A quadrilateral in the magnetic field B = 1.5

The vertices are (0, 0), (5, 0), (6, 2) and (1, 2). Bound the lowest eigenvalue λ₁ of the continuum (−i∇ − A)², with curl A = B and hard walls.

Bounds, including that on |A|, are rounded outwards (lower ones down, upper ones up). Percentages come from the printed bounds.

The flux is 1.5×10/2π = 2.39 quanta. Take A = B(−0.9y + 0.9, 0.1x − 0.3).

corner | A/B | squared
(0, 0) | (0.9, −0.3) | 0.9
(5, 0) | (0.9, 0.2) | 0.85
(6, 2) | (−0.9, 0.3) | 0.9
(1, 2) | (−0.9, −0.2) | 0.85

So |A| ≤ 0.949B, and by the triangle inequality no √λₙ moves faster than 0.949 per unit of B. If the bound so carried for level n exceeds Ritz value n − 1, Lehmann–Goerisch restores tight lower bounds below n. Each step thus spends at least one level. At B = 0, where Lehmann–Goerisch starts the chain from Liu's bound on a higher level, 2.8898 ≤ λ₁ ≤ 2.8899. Each row carries one bound to the next field, checks it against the Ritz value below it, and encloses λ₁ there.

at the old B | new B | carried bound | Ritz | λ₁
λ₁₁ ≥ 20.74 | 0.46 | (√20.74 − 0.43654)² ≥ 16.95 | λ₁₀ ≤ 16.84 | 2.913 to 2.914
λ₁₀ ≥ 16.72 | 0.48 | (√16.72 − 0.01898)² ≥ 16.56 | λ₉ ≤ 16.43 | 2.915 to 2.916
λ₉ ≥ 16.35 | 0.82 | (√16.35 − 0.32266)² ≥ 13.84 | λ₈ ≤ 13.78 | 2.963 to 2.964
λ₈ ≥ 13.69 | 0.97 | (√13.69 − 0.14235)² ≥ 12.65 | λ₇ ≤ 12.56 | 2.992 to 2.993
λ₇ ≥ 12.52 | 1.14 | (√12.52 − 0.16133)² ≥ 11.40 | λ₆ ≤ 11.36 | 3.031 to 3.032
λ₆ ≥ 11.32 | 1.22 | (√11.32 − 0.07592)² ≥ 10.81 | λ₅ ≤ 10.78 | 3.051 to 3.052
λ₅ ≥ 10.74 | 1.5 | (√10.74 − 0.26572)² ≥ 9.068 | λ₄ ≤ 8.500 | 3.13352 to 3.13355

After 7 steps with 501 quintic functions (1.5 s), 3.13352 ≤ λ₁ ≤ 3.13355, a width of 0.012% of the magnetic shift, which is about 3.13355 − 2.8898 = 0.24375. Also 4.253 ≤ λ₂ ≤ 4.255 and 6.073 ≤ λ₃ ≤ 6.074. The Landau bound λ₁ ≥ B reaches 48% of λ₁, and the diamagnetic bound, which is the field-free 2.8898, reaches 92%. Uncertified, the field-free state has the position covariance C ≈ [0.772, 0.010; 0.010, 0.130], so its shift B² det C/tr C ≈ 0.250 in the best linear gauge is 1.03 times the true one.